CO¹³⁺ at a bond length of 0.4, 4fσ state: a lower bound for an excited state, by cutting at its nodes

An electron moves around two fixed nuclei on the z axis: A, of charge 8, at z = −0.2, and B, of charge 6, at z = 0.2. Its distances are a from A and b from B. In atomic units, without the constant Coulomb energy between A and B,
  H = −∇²/2 + V, with V = −8/a − 6/b.
Use the prolate spheroidal coordinates λ = 5(a + b)/2 and μ = 5(a − b)/2, and let p = λ² − μ², so that λ ≥ 1, −1 ≤ μ ≤ 1 and V = 10μ/p − 70λ/p. The eigenfunctions with angular momentum 0 about the axis can be taken to be a function of λ times a function of μ. E is the energy of the one with no nodes in λ and three nodes in μ, named here by its united-atom limit. Numerically, E ≈ −6.28550 (computed). The task is to prove E ≥ −6.3 without a basis set.

On functions of λ and μ, 0.08p(H + 6.3) acts as the sum of
  L = −(λ² − 1)∂²/∂λ² − 2λ∂/∂λ + 0.504λ² − 5.6λ and
  M = −(1 − μ²)∂²/∂μ² + 2μ∂/∂μ + 0.8μ − 0.504μ².
Let F be L's eigenvalue with no nodes, and G be M's with three nodes. If −6.3 is replaced by a higher energy, F + G falls, because p > 0, and it vanishes at E. So the claim is that F + G ≥ 0. Numerically F ≈ −11.7199 and G ≈ 11.7502, so the two lower bounds can afford to lose 0.0303 between them.

To bound an eigenvalue with n nodes, cut the range at any n points. Vanishing there is n conditions, so by the min–max principle the eigenvalue is at least the lowest of the pieces' own lowest eigenvalues, for functions that vanish at the cuts. Nothing is lost if the cuts are at the true nodes. By Barta's inequality, a piece's lowest eigenvalue is at least the infimum of w = Lφ/φ, or Mφ/φ, for any smooth φ that is positive inside it. Take φ to be exp(−S) times a factor that vanishes at the cuts, with separate coefficients in S on each piece. Each round works on one variable, and first tries moving its cuts, if any are free to move. If there are none, or that wins back too little of the loss, it adds a term instead. The terms to try are drawn at random from a short list, with some constants sized from the computed mean of λ. They are judged by the total over the pieces, since moving the cuts can share out a gain. Optimized values are only computed. The losses come from the printed numbers, as does the final percentage, which is rounded up.

λ needs no cut.
On λ ≥ 1, with φ = exp(−αλ),
  w = −α²(λ² − 1) + (2α − 5.6)λ + 0.504λ².
The best choice is α ≈ 0.186, for which inf w ≈ −14.52.

First cut μ at the nodes of the united atom's spherical harmonic, μ = −0.77, 0 and 0.77.
On −1 ≤ μ ≤ −0.77, with φ = (−0.77 − μ) exp(−αμ),
  w = −α²(1 − μ²) + (0.8 − 2α)μ − 0.504μ² − 2α(1 − μ²)/(−0.77 − μ) − 2μ/(−0.77 − μ).
The best choice is α ≈ 1.58, for which inf w ≈ 10.38.
On −0.77 ≤ μ ≤ 0, with φ = −μ(0.77 + μ) exp(−αμ),
  w = −α²(1 − μ²) + (0.8 − 2α)μ − 0.504μ² + (−2 + 1.54μ + 6μ²)/(μ(0.77 + μ)) − 2α(1 − μ²)(−0.77 − 2μ)/(μ(0.77 + μ)).
The best choice is α ≈ 0.821, for which inf w ≈ 11.16.
On 0 ≤ μ ≤ 0.77, with φ = μ(0.77 − μ) exp(−αμ),
  w = −α²(1 − μ²) + (0.8 − 2α)μ − 0.504μ² − (−2 − 1.54μ + 6μ²)/(μ(0.77 − μ)) + 2α(1 − μ²)(0.77 − 2μ)/(μ(0.77 − μ)).
The best choice is α ≈ −0.764, for which inf w ≈ 11.81.
On 0.77 ≤ μ ≤ 1, with φ = (μ − 0.77) exp(−αμ),
  w = −α²(1 − μ²) + (0.8 − 2α)μ − 0.504μ² + 2α(1 − μ²)/(μ − 0.77) + 2μ/(μ − 0.77).
The best choice is α ≈ −1.54, for which inf w ≈ 11.87.

Round 1. The bounds lose 2.8 on F and 1.4 on G, so work on F. The best S is about 0.2λ, for which w is −5.1, −8.5, −13.0, −11.4 and 45.7 at λ = 1.1, 2, 3.8, 8.2 and 17. Try another term in S:
  term | inf w
  λ² | not tried, as it would send w to −∞ for large λ
  ln(1 + λ) | −12.1922
  1/(1 + λ) | −12.1314
  ln(λ) | −11.7433
  ln(5 + λ) | −13.0971
Keep ln(λ), so that S = αλ + β ln(λ).

Round 2. The bounds lose 0.023 on F and 1.4 on G, so work on G. The lowest piece is −1 ≤ μ ≤ −0.77. A piece's level rises as it shrinks, so adjust the cuts numerically, towards equal bounds. Rounded, the new cuts are at μ = −0.787, −0.033 and 0.76, and inf w on the pieces is 11.36, 11.35, 11.34 and 11.36.

Round 3. The bounds lose 0.023 on F and 0.41 on G, so work on G. An attempt to move the cuts gains little. The piece whose bound is furthest below its own computed level is −0.033 ≤ μ ≤ 0.76, where the best S is about −0.7μ, for which w is 31.29, 12.62, 11.35, 11.69 and 13.74 at μ = 0.01, 0.18, 0.36, 0.54 and 0.7. Try another term in S:
  term | inf w on each piece
  μ⁶ | 11.491, 11.422, 11.397, 11.483
  ln(2 + μ) | 11.504, 11.650, 11.880, 11.514
  μ⁴ | 11.502, 11.518, 11.495, 11.495
  1/(2 − μ) | 11.521, 11.879, 11.607, 11.491
  1/(2 + μ) | 11.498, 11.605, 11.920, 11.517
Keep ln(2 + μ), which has the highest total, so that S = αμ + β ln(2 + μ).

Round 4. The bounds lose 0.023 on F and 0.25 on G, so work on G. The lowest piece is −1 ≤ μ ≤ −0.787. A piece's level rises as it shrinks, so adjust the cuts numerically, towards equal bounds. Rounded, the new cuts are at μ = −0.7891, −0.0365 and 0.7625, and inf w on the pieces is 11.638, 11.638, 11.637 and 11.641.

Round 5. The bounds lose 0.023 on F and 0.11 on G, so work on G. An attempt to move the cuts gains little. The piece whose bound is furthest below its own computed level is −0.7891 ≤ μ ≤ −0.0365, where the best S is about 1.539μ − 0.94 ln(2 + μ), for which w is 12.04, 11.89, 11.65, 12.01 and 17.85 at μ = −0.75, −0.59, −0.41, −0.25 and −0.1. Try another term in S:
  term | inf w on each piece
  μ² | 11.661, 11.865, 11.736, 11.650
  ln(1 + μ²) | 11.661, 11.881, 11.723, 11.650
  μ⁶ | 11.661, 11.810, 11.702, 11.649
  μ⁴ | 11.656, 11.859, 11.720, 11.650
Keep ln(1 + μ²), which has the highest total, so that S = αμ + β ln(2 + μ) + γ ln(1 + μ²).

Round 6. The bounds lose 0.023 on F and 0.10 on G, so work on G. The lowest piece is 0.7625 ≤ μ ≤ 1. A piece's level rises as it shrinks, so adjust the cuts numerically, towards equal bounds. Rounded, the new cuts are at μ = −0.79027, −0.03341 and 0.76418, and inf w on the pieces is 11.7369, 11.7369, 11.7368 and 11.7371.

Round 7. The bounds lose 0.023 on F and 0.013 on G, so work on F. The best S is about 0.70637λ − 2.876 ln(λ), for which w is −10.014, −11.559, −11.743, −11.743 and −11.524 at λ = 1.1, 2, 3.8, 8.2 and 17. Try another term in S:
  term | inf w
  ln(5 + λ) | −11.7407
  ln(1 + λ) | −11.7385
  λ³ | not tried, as it would send w to −∞ for large λ
  λ² | not tried, as it would send w to −∞ for large λ
  1/λ | −11.7367
Keep 1/λ, so that S = αλ + β ln(λ) + γ/λ.

Round 8. The bounds lose 0.017 on F and 0.013 on G, so work on F. The best S is about 0.70098λ − 2.818 ln(λ) + 0.18/λ, for which w is −10.273, −11.649, −11.732, −11.727 and −10.846 at λ = 1.1, 2, 3.8, 8.2 and 17. Try another term in S:
  term | inf w
  ln(5 + λ) | −11.7306
  λ³ | not tried, as it would send w to −∞ for large λ
  ln(1 + λ) | −11.7253
  1/(5 + λ) | −11.7292
  1/(1 + λ) | −11.7271
Keep ln(1 + λ), so that S = αλ + β ln(λ) + γ/λ + δ ln(1 + λ).

The bounds are now about −11.7253 and 11.7368, whose sum is safely positive. So it is enough to prove F ≥ −11.73 and G ≥ 11.73. On each piece, try subsets of the terms, and keep the fewest that leave room for rounding. Round their coefficients one at a time, optimizing the rest again. With these rounded coefficients, each piece's inequality is one for a polynomial on an interval, and is proved by Bernstein subdivision:
  λ ≥ 1: φ = exp(−S) with S = 0.7099λ − 0.958 ln(λ) + 1.38/λ − 2 ln(1 + λ) gives w ≥ −11.73
  −1 ≤ μ ≤ −0.79027: φ = (−0.79027 − μ) exp(−S) with S = 7.15μ − 1.4 ln(2 + μ) + 4 ln(1 + μ²) gives w ≥ 11.73
  −0.79027 ≤ μ ≤ −0.03341: φ = (0.79027 + μ)(−0.03341 − μ) exp(−S) with S = 1.467μ − 0.3 ln(2 + μ) + 0.44 ln(1 + μ²) gives w ≥ 11.73
  −0.03341 ≤ μ ≤ 0.76418: φ = (0.03341 + μ)(0.76418 − μ) exp(−S) with S = −0.34μ − 1.5 ln(2 + μ) + 0.3 ln(1 + μ²) gives w ≥ 11.73
  0.76418 ≤ μ ≤ 1: φ = (μ − 0.76418) exp(−S) with S = −10.14 ln(2 + μ) + 1.9 ln(1 + μ²) gives w ≥ 11.73
Hence F + G ≥ 0, and E ≥ −6.3, which is within 0.24% of the computed E.